Closed-form bounds for a C₁₆H₁₂ non-Kekulé diradical with three hexagons in the Hubbard model

The molecule is C₁₆H₁₂, with the SMILES [CH2]c1ccc2c(c1)cc([CH2])c1ccccc12. Its 16 carbons, numbered in that order, have one π orbital each, and the 18 bonds are 1–2–…–7, 8–9–10, 11–12–13–14–15–16, 2–7, 5–16, 6–8, 9–11 and 11–16. The Hamiltonian is H = −t Σ hᵢⱼ + U Σ nᵢ↑nᵢ↓, where hᵢⱼ = Σσ (c†ᵢσ cⱼσ + h.c.) hops along a bond. Here t = 1 and U = 2, so energies are in units of t.

We bracket E₀, the lowest energy of this finite lattice model with 16 π electrons, from the bond graph and its spectrum. Working figures are rounded, while bounds come from interval arithmetic.

Bounds are rounded outwards (lower ones down, upper ones up), and working figures to the nearest. Gaps and percentages come from the printed bounds.

The graph is bipartite, with the nine atoms 1, 3, 5, 7, 8, 10, 11, 13 and 15 on one sublattice and seven on the other, so by Lieb's theorem the ground state has spin 1. Its adjacency matrix A has two zero eigenvalues, and the others are ±x, where y = x² solves y⁷ − 18y⁶ + 127y⁵ − 454y⁴ + 885y³ − 937y² + 498y − 103 = 0. So x = 2.4761, 2.0314, 1.6751, 1.4623, 1.1779, 0.8932 and 0.7830. Dropping the repulsion gives E₀ ≥ −2Σx ≥ −20.998.

At half filling the repulsion equals Σ(nᵢ − 1)². Give each atom all of its repulsion and half of each hop. Its d neighbours act as one orbital with hopping √d/2, so that star's lowest energy is 0.5 − √(0.25 + d). With two of degree 1, eight of degree 2 and six of degree 3, E₀ ≥ −2×0.6181 − 8×1.0000 − 6×1.3028 = −17.0530.

Langer and Mattis's bound splits H − 8 by spin, into two copies of Tσ + 0.5Σsᵢ(nᵢσ − ½), where Tσ is one spin's hopping and sᵢ = 2nᵢ,−σ − 1 = ±1 is conserved. With s the diagonal matrix of those signs, each is at least −½tr√(A² + 0.25 − 0.5(As + sA)). Changing sign on one sublattice reverses only the last term, so by concavity it can be dropped:
E₀ ≥ 8 − tr√(A² + 0.25) ≈ 8 − 2(2.5261 + 2.0920 + 1.7481 + 1.5454 + 1.2796 + 1.0236 + 0.9290) − 2×0.5 = −15.2876, and the certified bound is E₀ ≥ −15.288.

Counting closed walks avoids the eigenvalues. From tr A² = 36, Jensen's inequality gives E₀ ≥ 8 − 16√(9/4 + 0.25) ≥ −17.299. The graph has 18 bonds, 26 two-bond paths, 36 three-bond paths, six three-armed stars and three 6-cycles, so tr A⁴ = 2×18 + 4×26 = 140 and tr A⁶ = 2×18 + 12×26 + 6×36 + 12×6 + 12×3 = 672. The Gauss rule with these moments of y = x² has nodes at the roots of 59y² − 357y + 287, 0.9545 and 5.0964, with weights 10.9955 and 5.0045. It can only overestimate √(y + 0.25), whose fourth derivative is negative, so E₀ ≥ −15.640, which recovers 82% of the 2.011 that Jensen lost.

For upper bounds, let the two spins fill the negative levels of −A with opposite staggered potentials ±Δ. At Δ = 0.4, with ω = √(x² + Δ²), each eigenvalue ±x contributes −x²/ω to the hopping energy and Δ/ω to the total staggered moment.

x | eigenvalues | ω | x²/ω | Δ/ω
2.4761 | 2 | 2.5082 | 2.4444 | 0.1595
2.0314 | 2 | 2.0704 | 1.9931 | 0.1932
1.6751 | 2 | 1.7222 | 1.6293 | 0.2323
1.4623 | 2 | 1.5160 | 1.4105 | 0.2639
1.1779 | 2 | 1.2440 | 1.1153 | 0.3215
0.8932 | 2 | 0.9787 | 0.8152 | 0.4087
0.7830 | 2 | 0.8793 | 0.6972 | 0.4549
0.0000 | 2 | 0.4000 | 0.0000 | 1.0000

The hopping energy is −20.2100, and the moment per atom is m = 0.37925. Each atom's double occupancy is (1 − mᵢ²)/4, and uneven moments only lower the total, so this spin-density wave's repulsion is at most 8(1 − m²) ≈ 6.8494, and E₀ ≤ −13.360. A self-consistent unrestricted determinant reaches −13.548, with |n↑ − n↓| = 0.74 (1), 0.69 (10), 0.44 (8), 0.41 (7), 0.32 (3), 0.24 (5, 9), 0.23 (4), 0.22 (2), 0.18 (6), 0.15 (12, 15), 0.14 (11, 13), 0.13 (14) and 0.12 (16) on the atoms in brackets.

A product of singlets puts the six-electron ground state on the hexagons {2, 3, 4, 5, 6, 7} and {11, 12, 13, 14, 15, 16} (at most −5.4094 each) and the two-electron one on 8–9 (1 − √5 = −1.2361), and leaves one electron on each of atoms 1 and 10. The other five bonds average to zero, so E₀ ≤ −12.054.

With the unrestricted determinant, −15.288 ≤ E₀ ≤ −13.548, a gap of 13% of that state's binding energy from separate atoms. The ground state is also a trial state at any other U′, with energy E₀ + (U′ − 2)D, where D = Σ⟨nᵢ↑nᵢ↓⟩. Langer and Mattis's bound is −20.998 at U′ = 0 and −9.735 at U′ = 5.5, so (−9.735 + 13.548)/3.5 ≤ D ≤ (−13.548 + 20.998)/2. The mean double occupancy D/16 therefore lies between 0.068 and 0.233.